Building Bazley's bound for ¹Σ⁺, ³Σ⁺ and ³Π in FB¹²⁺ at R = 0.3 bohr

Two electrons move in the continuum around fixed nuclei: F and B are a distance R apart, where R = 0.3. In atomic units Ĥ = h₁ + h₂ + 1/r₁₂, with h = −∇²/2 − 9/r_F − 5/r_B. Energies omit the nuclear repulsion, 45/0.3 = 150. The point group is C∞v, of whose rotations about the z axis only multiples of 45° are used to sort the states. In each of the sectors ¹Σ⁺ (totally symmetric), ³Σ⁺ and ³Π (transforming like x), the levels are E₀ ≤ E₁ ≤ …, with each multiplet counted once. Which configurations carry the lower bound on E₀?

Bounds are rounded outwards (lower ones down, upper ones up). Gaps and percentages come from the printed numbers.

The states of h below −8.1 are counted by the eigenvalues above 1 of its Birman–Schwinger kernel. Expanding that in 1300 Sturmians, with a bound on the rest, shows that eigenvalue number 15 is at most 0.904, so there are only 14: 6×σ + 3×π + δ. Gaussian orbitals |i⟩ approximate those, and 4×σ + 2×π more, marked °, allow for correlation. Bounds on their residuals prove h ≥ Σ eᵢ|i⟩⟨i| − 8.1(1 − P), where P projects on all 22. These are the main ones used below, with their radius about the centre of charge, their mean inverse distance from each kind of centre (which shows where they sit) and their e:

orbital | √⟨r²⟩ | ⟨1/r_F⟩ | ⟨1/r_B⟩ | e
1σ | 0.204 | 8.73 | 3.91 | −58.134
2σ | 0.338 | 3.90 | 5.64 | −30.813
1π | 0.458 | 2.82 | 2.52 | −21.096
3σ | 0.615 | 2.58 | 1.84 | −18.237
4σ | 0.87 | 1.61 | 1.92 | −12.171
2π | 0.79 | 1.59 | 1.62 | −11.096
3π | 1.1 | 1.35 | 1.26 | −9.869
6σ | 1.3 | 1.25 | 1.01 | −8.883
7σ° | 0.70 | 3.52 | 4.42 | −4.041
5π° | 0.63 | 4.34 | 2.57 | −1.225
9σ° | 0.66 | 5.31 | 3.06 | 0.844
10σ° | 0.31 | 8.29 | 5.21 | 23.125

Without repulsion a configuration has its bare energy, the sum of its e. A state with an electron outside P is only known to lie above −58.134 − 8.1 = −66.234, a ceiling on every bound from these orbitals. Bazley's projection restores part of the repulsion: by Cauchy–Schwarz, 1/r₁₂ is at least the operator that is (Q r₁₂ Q)⁻¹ on a set Q of configurations and 0 elsewhere, so that replacement lowers every level. A bound is set either by an eigenvalue of the matrix inside Q or by something left outside. Q starts from the lowest configuration. Each later step adds the lowest one outside if that holds the bound down, and otherwise the one that gains most at that step. The first few give a certificate: with their bare energies D on a diagonal and a rounded matrix M ≥ Q r₁₂ Q, completing squares in D + M⁻¹ − x leaves as many negative ones as there are eigenvalues below x. That is done with the exact M⁻¹ and shown rounded, without terms under 0.0005, and rounding M and x can leave it a little below the table's row for the same configurations. The conclusions use each table's last row, and not these short certificates.

¹Σ⁺ has 10·11/2 (σ⊗σ) + 5·6/2 (π⊗π) + 1·2/2 (δ⊗δ) = 71 configurations. From above, 256 correlated Gaussians give −110.8923, which leaves 5.3757 to recover from bare (1σ)².

added to Q | its bare energy | bound set by | E₀ ≥ | recovered
(1σ)² | −58.134 − 58.134 = −116.268 | Q's matrix | −112.196 | 75.7%
1σ 3σ | −58.134 − 18.237 = −76.371 | Q's matrix | −112.083 | 77.9%
1σ 9σ° | −58.134 + 0.844 = −57.290 | Q's matrix | −111.977 | 79.8%
1σ 6σ | −58.134 − 8.883 = −67.017 | Q's matrix | −111.869 | 81.8%
1σ 2σ | −58.134 − 30.813 = −88.947 | Q's matrix | −111.800 | 83.1%
1σ 10σ° | −58.134 + 23.125 = −35.009 | Q's matrix | −111.763 | 83.8%
(2σ)² | −30.813 − 30.813 = −61.626 | Q's matrix | −111.727 | 84.5%
all 71 |  | Q's matrix | −111.362 | 91.3%

For the first three, with x = −112.004:

rows of M | rows of M⁻¹, to four decimals | diagonal of D + M⁻¹ − x
0.247  −0.063  −0.044 | 4.2778  0.5604  0.4842 | 0.0138
−0.063  0.576  −0.110 | 0.5604  1.8832  0.4492 | 37.5162
−0.044  −0.110  0.516 | 0.4842  0.4492  2.0750 | 56.7890

The quadratic form is about 56.789(v₃ + 0.009v₁ + 0.008v₂)² + 37.513(v₂ + 0.015v₁)² + 0.0014v₁². Outside Q nothing is below 1σ 2σ at −88.947, so E₀ ≥ −112.004, against the table's −111.977.

³Σ⁺ has 10·9/2 (σ⊗σ) + 5·4/2 (π⊗π) = 55 configurations. From above, 256 correlated Gaussians give −86.2084, which leaves 2.7386 to recover from bare 1σ 2σ.

added to Q | its bare energy | bound set by | E₀ ≥ | recovered
1σ 2σ | −58.134 − 30.813 = −88.947 | Q's matrix | −86.562 | 87.1%
1σ 4σ | −58.134 − 12.171 = −70.305 | Q's matrix | −86.522 | 88.5%
1σ 7σ° | −58.134 − 4.041 = −62.175 | Q's matrix | −86.476 | 90.2%
1σ 10σ° | −58.134 + 23.125 = −35.009 | Q's matrix | −86.443 | 91.4%
2σ 3σ | −30.813 − 18.237 = −49.050 | Q's matrix | −86.415 | 92.5%
2σ 9σ° | −30.813 + 0.844 = −29.969 | Q's matrix | −86.393 | 93.3%
2σ 6σ | −30.813 − 8.883 = −39.696 | Q's matrix | −86.375 | 93.9%
all 55 |  | Q's matrix | −86.260 | 98.1%

For the first three, with x = −86.488:

rows of M | rows of M⁻¹, to four decimals | diagonal of D + M⁻¹ − x
0.421  −0.079  −0.052 | 2.4688  0.3000  0.3014 | 0.0098
−0.079  0.856  −0.205 | 0.3000  1.3034  0.4489 | 17.4864
−0.052  −0.205  0.630 | 0.3014  0.4489  1.7582 | 26.0712

The quadratic form is about 26.071(v₃ + 0.012v₁ + 0.017v₂)² + 17.479(v₂ + 0.017v₁)² + 0.0014v₁². Outside Q nothing is below 1σ 3σ at −76.371, so E₀ ≥ −86.488, against the table's −86.476.

³Π has 10·5 (σ⊗π) + 5·1 (π⊗δ) = 55 configurations. From above, 256 correlated Gaussians give −76.8024, which leaves 2.4276 to recover from bare 1σ 1π.

added to Q | its bare energy | bound set by | E₀ ≥ | recovered
1σ 1π | −58.134 − 21.096 = −79.230 | Q's matrix | −77.148 | 85.8%
1σ 3π | −58.134 − 9.869 = −68.003 | Q's matrix | −77.086 | 88.3%
1σ 5π° | −58.134 − 1.225 = −59.359 | Q's matrix | −76.996 | 92.0%
1π 3σ | −21.096 − 18.237 = −39.333 | Q's matrix | −76.975 | 92.9%
1σ 2π | −58.134 − 11.096 = −69.230 | Q's matrix | −76.965 | 93.3%
1π 9σ° | −21.096 + 0.844 = −20.252 | Q's matrix | −76.957 | 93.6%
3σ 5π° | −18.237 − 1.225 = −19.462 | Q's matrix | −76.949 | 94.0%
all 55 |  | Q's matrix | −76.869 | 97.3%

For the first three, with x = −77.001:

rows of M | rows of M⁻¹, to four decimals | diagonal of D + M⁻¹ − x
0.481  −0.125  −0.073 | 2.2571  0.3976  0.4928 | 0.0281
−0.125  1.007  −0.240 | 0.3976  1.1837  0.5930 | 10.1817
−0.073  −0.240  0.528 | 0.4928  0.5930  2.2316 | 19.8736

The quadratic form is about 19.874(v₃ + 0.025v₁ + 0.030v₂)² + 10.164(v₂ + 0.038v₁)² + 0.0015v₁². Outside Q nothing is below 1σ 2π at −69.230, so E₀ ≥ −77.001, against the table's −76.996.

Taking out of the full Q every configuration with an orbital of one symmetry lowers the bounds by:

orbitals | ¹Σ⁺ | ³Σ⁺ | ³Π
σ | 4.906 (to bare (1σ)²) | 2.687 (to bare 1σ 2σ) | 2.361 (to bare 1σ 1π)
π | 0.124 | 0.024 | 2.361 (to bare 1σ 1π)
δ | under 0.001 | unused | 0.007

The full bounds took 11 s. In the vector that attains each (uncertified), the slack comes from the projected repulsion and from replacing h by e. Those two parts reach from the unrounded bound up to that vector's own true energy, and so need not add up to the gap to the Gaussians' upper bound. That gap is also given relative to the ionization energy (the ion's ground energy, from a separate trial function, less this level's upper bound: −58.130 + 110.892 = 52.762 for ¹Σ⁺, −58.130 + 86.208 = 28.078 for ³Σ⁺, −58.130 + 76.802 = 18.672 for ³Π).

sector | leading weights | true − projected repulsion | ⟨h₁ + h₂⟩ − bare | gap
¹Σ⁺ | (1σ)² 0.998, 1σ 2σ 0.00079, 1σ 3σ 0.00048 | 5.3008 − 4.8270 = 0.4738 | 0.0149 | 0.4697 (0.89%)
³Σ⁺ | 1σ 2σ 0.999, 1σ 4σ 0.00040, 1σ 7σ° 0.00019 | 2.7058 − 2.6616 = 0.0442 | 0.0114 | 0.0516 (0.18%)
³Π | 1σ 1π 0.997, 1σ 3π 0.0017, 1σ 5π° 0.00073 | 2.3794 − 2.3192 = 0.0602 | 0.0161 | 0.0666 (0.36%)